An image state outside a metal in a pressing field and a parallel magnetic field

The image charge is 1, and its plane lies β = 1 behind the wall, so v = 0.25/(z + 1). In atomic units H = −½ d²/dz² + V on the continuum z > 0, with a hard wall at 0 and V = −v + 0.001z + 0.00005z², for B = 0.01 and an orbit centred on the wall. Enclose E, the lowest level.

Bounds are rounded outwards (lower ones down, upper ones up), and coefficients so as to lower each tangent and raise the parabola. Gaps and percentages come from the printed numbers.

Near 0, v ≈ 0.25 − 0.25z, and far out v ≈ 0.25/z − 0.25/z². Since V ≥ −0.25/z, the Coulomb level with no nodes, n = 1, gives E ≥ −0.25²/(2·1²) = −1/32. V is convex in 1/z, so it lies above its tangent at z = 5, 0.0068 − 0.2112/z. Hence E ≥ 0.0068 − 0.2112²/(2·1²) ≥ −0.01551. V is concave in z², so it lies below the parabola −0.03709 + 0.0003211z² that touches at z = 7.8. Its frequency is ω = √0.0006422, so E ≤ −0.03709 + 1.5ω ≤ 0.00093.

The positive function ψ = z (z + 10)^(2.9) exp(−0.387z) has
  Hψ/ψ = V − 0.0748845 + 0.097/z + 1.4123/(z + 10) − 2.755/(z + 10)².
Interval arithmetic shows that this exceeds −0.0095 everywhere, so by Barta's theorem E does too.
Some values, each from the unrounded v:
z | z·v | V | tangent | parabola | Hψ/ψ
0.2 | 0.0417 | −0.208 | −1.05 | −0.0371 | 0.314
0.7 | 0.103 | −0.146 | −0.295 | −0.0369 | 0.0253
2 | 0.167 | −0.0811 | −0.0988 | −0.0358 | −0.00896
3 | 0.188 | −0.0591 | −0.0636 | −0.0342 | −0.00926
5 | 0.208 | −0.0354 | −0.0354 | −0.0291 | −0.00899
7 | 0.219 | −0.0218 | −0.0234 | −0.0214 | −0.00928
10 | 0.227 | −0.00773 | −0.0143 | −0.00498 | −0.00918
20 | 0.238 | 0.0281 | −0.00376 | 0.0914 | 0.00208
30 | 0.242 | 0.0669 | −2.40e-4 | 0.252 | 0.0289

Temple's E ≥ ⟨H⟩ − variance/(ρ − ⟨H⟩) needs a floor ρ under all but one level. The tangent at z = 10, with n = 2, gives 0.03293 − 0.4067²/(2·2²) ≥ 0.01225. That is used as ρ. The trial φ = z (1 + 0.33z)exp(−0.33z) has Hφ = z (0.16335 − 0.0179685z)exp(−0.33z) + Vφ, so ⟨H⟩ ≈ 0.02334 − 0.04096 + 0.00649 + 0.00266 = −0.00847, the first term being kinetic, with variance 9.67e-6. Subtracting 9.67e-6/0.0207 gives E ≥ −0.00894.

Lehmann's and Ritz's bounds from z (1 + αz)exp(−αz), with a geometric sequence of α chosen afresh in each row. The moments (uncertified) are Ritz's, and the variance is that of the mixture with the highest Temple bound. Gaps are relative to the last ⟨v⟩.
functions | first α | ratio | ⟨z⟩ | ⟨v⟩ | variance | lower | upper | gap/⟨v⟩ | seconds, given the α
1 | 0.33 | – | 6.49 | 0.0410 | 9.7e-6 | −0.00894 | −0.00847 | 0.012 | 0.01
2 | 0.24 | 1.3 | 6.61 | 0.0402 | 7.3e-6 | −0.00888 | −0.00852 | 0.0090 | 0.01
3 | 0.39 | 1.2 | 6.64 | 0.0400 | 4.5e-7 | −0.008574 | −0.008553 | 5.3e-4 | 0.02
5 | 0.4 | 1.2 | 6.65 | 0.0400 | 1.5e-7 | −0.0085604 | −0.0085544 | 1.5e-4 | 0.03
8 | 0.2 | 1.3 | 6.64 | 0.0400 | 6.6e-9 | −0.00855614 | −0.00855581 | 8.3e-6 | 0.03
12 | 0.2 | 1.2 | 6.64 | 0.0400 | 2.1e-10 | −0.0085558615 | −0.0085558515 | 2.5e-7 | 0.05

So −0.0085558615 ≤ E ≤ −0.0085558515. Half of the variance comes from z < 3.3 with one function, and from z < 16 with 12. Relative to ⟨v⟩, the earlier lower bounds fall short of the best upper one by 57% (Coulomb), 17% (tangent) and 2.4% (Barta).

Some low levels:
level | tangent | parabola | lower | upper
1 | −0.01551 | 0.00093 | −0.008556 | −0.008555
2 | 0.01225 | 0.03785 | 0.028031 | 0.028033
3 | 0.02978 | 0.06589 | 0.056049 | 0.056071
4 | 0.04493 | 0.09159 | 0.08156 | 0.08180